A sum of squares for eight Majorana fermions with six couplings

The γᵢ are Hermitian, with γᵢγⱼ + γⱼγᵢ = 2δᵢⱼ, and act on 16 states, of both fermion parities. A string is a Hermitian product such as iγ₁γ₂, and squares to 1. Enclose the lowest eigenvalue E₀ of
  (a) H = 2iγ₂γ₆ + γ₁γ₂γ₃γ₆ + γ₁γ₂γ₅γ₆ − γ₁γ₄γ₆γ₈ − 2γ₁γ₅γ₆γ₈ − γ₂γ₃γ₆γ₇
  (b) H = −iγ₂γ₆ + γ₁γ₂γ₃γ₆ + γ₁γ₂γ₅γ₆ + γ₁γ₄γ₆γ₈ − γ₁γ₅γ₆γ₈ + γ₂γ₃γ₆γ₇

Bounds are rounded outwards (lower ones down, upper ones up). Unless stated otherwise, percentages come from the rounded numbers as printed.

(a) Giving each term its own lowest eigenvalue, E₀ ≥ −8. The aim is to write the energy as a constant plus squares A†A, whose means cannot be negative. Take
  A₁ = iγ₁γ₅ − 4γ₂γ₄γ₅γ₈ + 4γ₁γ₂γ₃γ₄γ₇γ₈
    A₁†A₁ = 33 + 8iγ₂γ₃γ₄γ₅γ₇γ₈ + 32γ₁γ₃γ₅γ₇
  A₂ = 6 − 2iγ₁γ₃ − 2iγ₁γ₅ + 2iγ₃γ₇ + γ₂γ₃γ₄γ₈ + 2γ₂γ₃γ₅γ₈ − γ₂γ₄γ₅γ₈
    A₂² = 54 − 24iγ₁γ₃ − 24iγ₁γ₅ + 24iγ₃γ₇ + 12γ₂γ₃γ₄γ₈ + 24γ₂γ₃γ₅γ₈ − 12γ₂γ₄γ₅γ₈ − 8γ₁γ₃γ₅γ₇ − 4iγ₂γ₃γ₄γ₅γ₇γ₈
  A₃ = 5γ₆ − 2iγ₂ − γ₁γ₂γ₃ − γ₁γ₂γ₅ − γ₂γ₃γ₇ − γ₁γ₄γ₈ − 2γ₁γ₅γ₈
    A₃†A₃ = 37 + 20iγ₂γ₆ + 10γ₁γ₂γ₃γ₆ + 10γ₁γ₂γ₅γ₆ − 10γ₂γ₃γ₆γ₇ − 10γ₁γ₄γ₆γ₈ − 20γ₁γ₅γ₆γ₈ + 4iγ₁γ₃ + 4iγ₁γ₅ − 4iγ₃γ₇ − 2γ₂γ₃γ₄γ₈ − 4γ₂γ₃γ₅γ₈ − 2γ₁γ₃γ₅γ₇ + 2γ₂γ₄γ₅γ₈
Let W = A₁†A₁ + 2A₂² + 12A₃†A₃, and compare it with the energy term by term:
operator | coefficient in W | in 120H
iγ₂γ₆ | 12·20 = 240 | 240
γ₁γ₂γ₃γ₆ | 12·10 = 120 | 120
γ₁γ₂γ₅γ₆ | 12·10 = 120 | 120
γ₁γ₄γ₆γ₈ | 12·(−10) = −120 | −120
γ₁γ₅γ₆γ₈ | 12·(−20) = −240 | −240
γ₂γ₃γ₆γ₇ | 12·(−10) = −120 | −120
iγ₂γ₃γ₄γ₅γ₇γ₈ | 8 + 2·(−4) = 0 | 0
γ₁γ₃γ₅γ₇ | 32 + 2·(−8) + 12·(−2) = −8 | 0
iγ₁γ₃ | 2·(−24) + 12·4 = 0 | 0
iγ₁γ₅ | 2·(−24) + 12·4 = 0 | 0
iγ₃γ₇ | 2·24 + 12·(−4) = 0 | 0
γ₂γ₃γ₄γ₈ | 2·12 + 12·(−2) = 0 | 0
γ₂γ₃γ₅γ₈ | 2·24 + 12·(−4) = 0 | 0
γ₂γ₄γ₅γ₈ | 2·(−12) + 12·2 = 0 | 0
1 | 33 + 2·54 + 12·37 = 585 | 0
So 120H = W − 585 + 8γ₁γ₃γ₅γ₇. As ⟨W⟩ ≥ 0 and no string's mean exceeds 1 in size, E₀ ≥ (−585 − 8)/120 = −593/120 ≥ −4.9417.

For an upper bound, start from the uniform mixture with iγ₁γ₅ = 1, iγ₂γ₆ = iγ₃γ₇ = −1. With c = cos θ and s = sin θ, U = exp(iθG/2) has U†PU = cP + i·sPG if P anticommutes with G. Apply U in turn for
  G = iγ₂γ₈, c₁ = 15/17, s₁ = −8/17
  G = γ₁γ₂γ₄γ₈, c₂ = 24/25, s₂ = −7/25
  G = iγ₃γ₅, c₃ = 24/25, s₃ = −7/25
Only products of the fixed strings have nonzero means in the starting state, so ⟨iγ₂γ₆⟩ = −c₁c₂ = −72/85, ⟨γ₁γ₂γ₃γ₆⟩ = c₁s₃ = −21/85, ⟨γ₁γ₂γ₅γ₆⟩ = −c₁c₃ = −72/85, ⟨γ₁γ₄γ₆γ₈⟩ = −c₁s₂ = 21/85, ⟨γ₁γ₅γ₆γ₈⟩ = −s₁c₃ = 192/425, ⟨γ₂γ₃γ₆γ₇⟩ = c₁c₂c₃ = 1728/2125. This gives ⟨H⟩ = 2·(−72/85) − 21/85 − 72/85 − 21/85 − 2·(192/425) − 1728/2125 = −4.752.

Hence −4.9417 ≤ E₀ ≤ −4.752, a gap of 4.0% of the trial energy's depth below the spectrum's mean (at 0). Numerically (uncertified) E₀ ≈ −4.9231, so the upper bound has 90% of the slack. Of the unrounded lower bound's slack in the ground state, in shares rounded to add up, the squares in turn hold 8%, 71%, 3%, and the leftover terms 18%.

(b) Term by term, E₀ ≥ −6. Take
  A₁ = 5 + 3γ₁γ₂γ₃γ₆ + 3γ₁γ₂γ₅γ₆ + iγ₃γ₇
    A₁² = 44 + 30γ₁γ₂γ₃γ₆ + 30γ₁γ₂γ₅γ₆ + 10iγ₃γ₇ + 6iγ₁γ₂γ₃γ₅γ₆γ₇
  A₂ = 3 − 8iγ₂γ₆ − 3iγ₃γ₇ + 3iγ₁γ₂γ₄γ₈ − 3iγ₁γ₂γ₅γ₈
    A₂†A₂ = 100 − 48iγ₂γ₆ − 18iγ₃γ₇ + 48γ₂γ₃γ₆γ₇ + 48γ₁γ₄γ₆γ₈ − 48γ₁γ₅γ₆γ₈
Let W = 8A₁² + 5A₂†A₂:
operator | in W | in 240H
iγ₂γ₆ | 5·(−48) = −240 | −240
γ₁γ₂γ₃γ₆ | 8·30 = 240 | 240
γ₁γ₂γ₅γ₆ | 8·30 = 240 | 240
γ₁γ₄γ₆γ₈ | 5·48 = 240 | 240
γ₁γ₅γ₆γ₈ | 5·(−48) = −240 | −240
γ₂γ₃γ₆γ₇ | 5·48 = 240 | 240
iγ₃γ₇ | 8·10 + 5·(−18) = −10 | 0
iγ₁γ₂γ₃γ₅γ₆γ₇ | 8·6 = 48 | 0
1 | 8·44 + 5·100 = 852 | 0
So 240H = W − 852 + 10iγ₃γ₇ − 48iγ₁γ₂γ₃γ₅γ₆γ₇. Thus E₀ ≥ (−852 − 10 − 48)/240 = −91/24 ≥ −3.7917.

For an upper bound, start from the uniform mixture with iγ₁γ₅ = iγ₃γ₇ = −1, iγ₂γ₆ = 1. Apply U in turn for
  G = iγ₁γ₇, c₁ = 15/17, s₁ = 8/17
  G = γ₁γ₂γ₄γ₈, c₂ = 15/17, s₂ = −8/17
  G = γ₁γ₂γ₅γ₈, c₃ = 24/25, s₃ = 7/25
Then ⟨iγ₂γ₆⟩ = c₂c₃ = 72/85, ⟨γ₁γ₂γ₃γ₆⟩ = −s₁ = −8/17, ⟨γ₁γ₂γ₅γ₆⟩ = −c₁c₃ = −72/85, ⟨γ₁γ₄γ₆γ₈⟩ = s₂ = −8/17, ⟨γ₁γ₅γ₆γ₈⟩ = c₂s₃ = 21/85, ⟨γ₂γ₃γ₆γ₇⟩ = −c₁c₂c₃ = −216/289. This gives ⟨H⟩ = −72/85 − 8/17 − 72/85 − 8/17 − 21/85 − 216/289 = −1049/289 ≤ −3.6297.

Hence −3.7917 ≤ E₀ ≤ −3.6297, a gap of 4.5% of the trial energy's depth below the spectrum's mean (at 0). Numerically E₀ ≈ −3.6853, so the lower bound has 66% of the slack. The squares hold 24%, 50%, and the leftover terms 26%.